Casimir inequalities for a spin-(½, 3/2, ½, ½, 5/2) Heisenberg strip with five sites, one triangle and one pendant spin per cell

Each cell n ∈ ℤ has spins aₙ, bₙ, cₙ, dₙ and fₙ of lengths ½, 3/2, ½, ½ and 5/2 (ħ = 1), and

H = Σₙ [aₙ·bₙ + bₙ·cₙ + aₙ·cₙ + bₙ·dₙ + cₙ·aₙ₊₁ + dₙ·fₙ].

Bound the ground-state energy per cell, e, in exact rationals by adding angular momenta.

Bounds and percentage ranges are rounded outwards (lower ends down, upper ends up), but a fraction's decimal after ≈ is rounded to the nearest. The gap and percentages come from the printed bounds.

Averaged over n, let x = ⟨aₙ·bₙ + bₙ·cₙ⟩/2, y = ⟨aₙ·cₙ⟩, z = ⟨bₙ·dₙ⟩, u = ⟨cₙ·aₙ₊₁⟩ and v = ⟨dₙ·fₙ⟩, so that e = 2x + y + z + u + v. A block here is two groups of spins, with one coupling inside each and one between them. The pairs in a group of total length A add up to [A(A + 1) − Σs(s + 1)]/2, and groups of lengths A ≥ B have a scalar product in [−B(A + 1), AB]. A block's lowest level, averaged over its images under the lattice's symmetries, is a linear inequality on the means, and a linear program combines these.

Single bonds give x ≥ −5/4, y ≥ −3/4, z ≥ −5/4, u ≥ −3/4 and v ≥ −7/4, so e ≥ −5/2 − 3/4 − 5/4 − 3/4 − 7/4 = −7.

Blocks of three spins:
- (a₁ + b₁ + c₁)² ≥ 3/4 (spin ½ or more) puts its three pairs' sum at or above (3/4 − 2×3/4 − 15/4)/2, so 2x + y ≥ −9/4 (the last optimum had −13/4).
- With a₁ + c₁ of length 0 or 1, 2 b₁·(a₁ + c₁) + 5 a₁·c₁ is at least 0 − 15/4 = −15/4 or −5 + 5/4 = −15/4, so 4x + 5y ≥ −15/4 (was −35/4).
- c₁·(b₁ + a₂) ≥ −½×(2 + 1), so x + u ≥ −3/2 (was −2).
- d₁·(b₁ + f₁) ≥ −½×(4 + 1), so z + v ≥ −5/2 (was −3).
Then e = (1/6)(2x + y) + (1/6)(4x + 5y) + (x + u) + (z + v) ≥ −3/8 − 5/8 − 3/2 − 5/2 = −5. An optimal point is x = −5/4, y = 1/4, z = −5/4, u = −1/4, v = −5/4. Such blocks of four, five or six gain nothing in x, y, z, u and v alone.

All two-group blocks of up to six among seven consecutive spins (ordered a₁, b₁, c₁, d₁, f₁, a₂, …), with 22 unknowns, stay at −5.

From above, take products of blocks in which two groups at full length are coupled to their least total spin. The projection theorem gives the moments, and a bond between blocks has their product. Periods of 1 and 2 cells were searched.
- Single spins, repeated every two cells: point a₁, c₁, d₁, b₂, f₂ up and b₁, f₁, a₂, c₂, d₂ down. Then x = −3/4, y = 1/4, z = −3/4, u = −1/4 and v = −5/4, so e ≤ −7/2 = −3.5.
- Pairs, repeated every two cells: couple b₁ with a₁ to total spin 1, pointing up, so that ⟨a₁·b₁⟩ = −5/4, ⟨bᶻ₁⟩ = 5/4 and ⟨aᶻ₁⟩ = −1/4; likewise b₂ with c₂, pointing down; couple f₁ with d₁ to total spin 2, pointing up, so that ⟨d₁·f₁⟩ = −7/4, ⟨fᶻ₁⟩ = 7/3 and ⟨dᶻ₁⟩ = −1/3; likewise f₂ with d₂, pointing down; point a₂ up and c₁ down. Then x = (−2×5/4 − 2×5/8)/4 = −15/16, y = 1/8, z = −5/12, u = (−1/4 − 1/16)/2 = −5/32 and v = −7/4, so e ≤ −391/96 ≈ −4.0729.
- Up to five spins, repeated every two cells: couple b₁ with a₁ + c₁ (spin 1) to total spin ½, pointing up, so that, for example, ⟨a₁·b₁⟩ = −5/4, ⟨bᶻ₁⟩ = 5/6 and ⟨aᶻ₁⟩ = −1/6; likewise b₂ with a₂ + c₂, pointing down; couple f₁ with d₁ to total spin 2, pointing up, so that ⟨d₁·f₁⟩ = −7/4, ⟨fᶻ₁⟩ = 7/3 and ⟨dᶻ₁⟩ = −1/3; likewise f₂ with d₂, pointing down. Then x = −5/4, y = 1/4, z = −5/18, u = −1/36 and v = −7/4, so e ≤ −155/36 ≈ −4.3056.

Numerically, locally translation-invariant density matrices on 9 spins certify e ≥ −4.761 (4 s for the best cluster tried), and a matrix-product state of bond dimension 32 certifies e ≤ −4.738 (3 s). The gap between the rational bounds −5 and −155/36 is 0.694, about 15% of |e| ≈ 4.738. By the numerical bounds, the rational lower bound's own error is 34 to 38% of that gap.

The matrix-product state has x = −1.1440, y = 0.2255, z = −0.8408, u = −0.2626 and v = −1.5725 (uncertified). Its excess over −5 is the sum of each inequality's slack times its multiplier:

inequality | slack | multiplier | product
2x + y ≥ −9/4 | 0.1875 | 1/6 | 0.0313
4x + 5y ≥ −15/4 | 0.3015 | 1/6 | 0.0503
x + u ≥ −3/2 | 0.0934 | 1 | 0.0934
z + v ≥ −5/2 | 0.0867 | 1 | 0.0867

These products, from the rounded means, add up to 0.2617.

With coupling J on the v bonds, e = 2x + y + z + u + Jv. The inequalities above give:

J | optimal x, y, z, u, v | e ≥
0 to 1 | −5/4, 1/4, −5/4, −1/4, −5/4 | −15/4 − (5/4)J
1 to 4 | −5/4, 1/4, −3/4, −1/4, −7/4 | −13/4 − (7/4)J